The best shape of cluster for the Kondo–Heisenberg model on the zigzag ladder at n = 5/8

Spin-½ electrons move on an infinite one-dimensional lattice. Each site i also has a localized spin ½, labelled i′. The bonds are of two types:
  α (first neighbours): j–(j+1), with t = 1, J′ = 0.2
  β (second neighbours): j–(j+2), with t = 0.8, J′ = 0.13
Each site has four bonds.

  H = Σ_bonds [−t T_ij + J′ S_i′·S_j′] + Σ_sites J_K S_i·S_i′,

with T_ij = Σ_σ (c†_iσ c_jσ + h.c.), n_i = n_i↑ + n_i↓ and S_i the spin at i. Here J_K = 0.5. There are n = 5/8 electrons per site, and e is the ground-state energy per site.

Which of these clusters of five sites gives the highest lower bound on e?
  (a) 0 1 3 5 7
  (b) 0 1 2 4 5
  (c) 0 1 2 3 5
  (d) 0 1 2 3 4

Bounds are rounded outwards (lower ones down, upper ones up). Gaps come from the printed numbers.

Averaging a ground state over the lattice's symmetries keeps its energy and gives equivalent terms equal means. So if a cluster operator h has the same total coefficient, for each type of term, as one cell of H − μ Σ n_i, then e − 0.625μ = ⟨h⟩, which is at least the lowest level λ of h over all sectors of particle number and Sᶻ. Each bound has its own best μ, and a cluster's means refer to a mixture of the lowest states of h with the right density. A cell has one α bond and one β bond, so with the sites numbered as listed, equal weights are:
cluster | bonds | shape | weight of a bond (α, β) | of a site
(a) | α 12, β 23 34 45 | path | 1, 1/3 | 1/5
(b) | α 12 23 45, β 13 34 | triangle, two dangling sites | 1/3, 1/2 | 1/5
(c) | α 12 23 34, β 13 24 45 | two triangles, one dangling site | 1/3, 1/3 | 1/5
(d) | α 12 23 34 45, β 13 24 35 | three triangles | 1/4, 1/3 | 1/5

Upper bounds come from trial states. Uncorrelated sites, filled at random so as to minimize just the on-site terms, have energy −15/64. A Fermi sea among frozen local spins (hardly any net spin) gives e ≤ −1.5739. Matrix-product states of bond dimension 16, 40 and 100 give e ≤ −1.5694, −1.6054 and −1.6123. A gap is the distance from a lower bound to −1.6123, relative to the energy −15/64 + 1.6123 ≈ 1.3779 gained over the uncorrelated sites.

Each bound is at its best μ. N lists the particle numbers in one optimal mixture, with uncertified probabilities.
cluster | equal weights | optimized weights | gap | N | seconds
(a) | −2.7026 | −2.2609 | 47% | 3 (0.875), 4 (0.125) | 5
(b) | −2.1254 | −2.0147 | 29% | 3 (0.875), 4 (0.125) | 5
(c) | −1.9799 | −1.8888 | 20% | 3 (0.875), 4 (0.125) | 4
(d) | −1.8035 | −1.7636 | 11% | 3 (0.875), 4 (0.125) | 2

Cluster (d) is best either way. Here a cluster with more bonds always gives the better optimized bound. Reweighting helps (a) most, by 0.4417.

The weights of (a), at μ = −2.64, round to
  h = −T_12 − 0.36 T_23 − 0.32 T_34 − 0.12 T_45 + 0.13 S_1·S_1′ + 0.27 S_2·S_2′ + 0.1 S_3·S_3′ + 0.2 S_1′·S_2′ + 0.13 S_2′·S_3′ + 0.85 n_1 + 1.13 n_2 + 0.35 n_3 + 0.23 n_4 + 0.08 n_5.
With 0, 1, 2, … electrons the lowest levels are about −0.17, −0.41, −0.614, −0.611, −0.608, −0.45, −0.28, 0.33, 1.01, 3.04, 5.11. The proved minimum gives e ≥ −0.6141 − 2.64 × 0.625 = −2.2641. A separate certificate, not shown, has less rounded coefficients, and its own minimum over all particle numbers gives −2.2609.

The weights of (c), at μ = −0.39, round to
  h = −0.29 T_12 − 0.19 T_23 − 0.52 T_34 − 0.35 T_13 − 0.32 T_24 − 0.13 T_45 + 0.14 S_2·S_2′ + 0.28 S_3·S_3′ + 0.08 S_4·S_4′ + 0.04 S_1′·S_2′ + 0.09 S_2′·S_3′ + 0.07 S_3′·S_4′ + 0.03 S_1′·S_3′ + 0.08 S_2′·S_4′ + 0.02 S_4′·S_5′ + 0.03 n_1 − 0.07 n_2 + 0.12 n_3 + 0.24 n_4 + 0.07 n_5.
The levels are about −0.09, −0.92, −1.645, −1.646, −1.646, −1.55, −1.39, −1.23, −0.98, −0.22, 0.69. The proved minimum gives e ≥ −1.6465 − 0.39 × 0.625 ≥ −1.8903. A separate certificate with less rounded coefficients gives −1.8888.

For (d), at μ = −0.57, h is the sum over rows of the coefficient times the average of the operators.
operators | equal share | mean at equal shares (uncertified) | optimized coefficient, rounded
T_ij on α bonds, total −1:
  T_12, T_45 | 1/2 | 1.13 | −0.07
  T_23, T_34 | 1/2 | 1.04 | −0.93
T_ij on β bonds, total −0.8:
  T_13, T_35 | 2/3 | 0.79 | −0.71
  T_24 | 1/3 | 0.60 | −0.09
S_i·S_i′, total 0.5:
  S_1·S_1′, S_5·S_5′ | 2/5 | −0.19 | −0.01
  S_2·S_2′, S_4·S_4′ | 2/5 | −0.04 | 0.05
  S_3·S_3′ | 1/5 | −0.02 | 0.46
S_i′·S_j′ on α bonds, total 0.2:
  S_1′·S_2′, S_4′·S_5′ | 1/2 | −0.17 | 0.04
  S_2′·S_3′, S_3′·S_4′ | 1/2 | −0.07 | 0.16
S_i′·S_j′ on β bonds, total 0.13:
  S_1′·S_3′, S_3′·S_5′ | 2/3 | −0.43 | 0.09
  S_2′·S_4′ | 1/3 | −0.61 | 0.04
n_i, total 0.57:
  n_1, n_5 | 2/5 | 0.67 | 0.04
  n_2, n_4 | 2/5 | 0.58 | −0.05
  n_3 | 1/5 | 0.63 | 0.58
The levels are about −0.08, −0.82, −1.408, −1.408, −1.407, −1.401, −1.394, −1.31, −1.22, −0.29, 1.06. The proved minimum gives e ≥ −1.4078 − 0.57 × 0.625 ≥ −1.7641. A separate certificate with less rounded coefficients gives −1.7636. Equal weights let ⟨T_13⟩ exceed ⟨T_24⟩ by 0.19, and the optimum brings both to about 0.71.

The gap 0.1513 of (d) splits among the terms of H by the difference of their uncertified means:
term | coefficient per site | mean in the bound | in the best trial state | part of the gap
T_ij on α bonds | −1 | 1.0919 | 1.0493 | 0.0426
T_ij on β bonds | −0.8 | 0.7067 | 0.5851 | 0.0973
S_i·S_i′ | 0.5 | −0.0493 | −0.0374 | 0.0060
S_i′·S_j′ on α bonds | 0.2 | −0.2456 | −0.3069 | −0.0123
S_i′·S_j′ on β bonds | 0.13 | −0.2501 | −0.1145 | 0.0176
These approximate parts add up to 0.1512.

Two shapes can share H, each adding its own λ. Pairing (d) with (c) gains nothing at this precision. No other pair was tried.

Result: −1.7636 ≤ e ≤ −1.6123, a gap of 11%. The lower bound comes from the separate certificate for cluster (d). The best mean-field energy found, −1.5739, is too high by 0.0384 to 0.1897.

With J_K and J′ tripled, the optimized bounds become (a) −2.6460, (b) −2.2728, (c) −2.1424 and (d) −2.0210, so the lead is unchanged.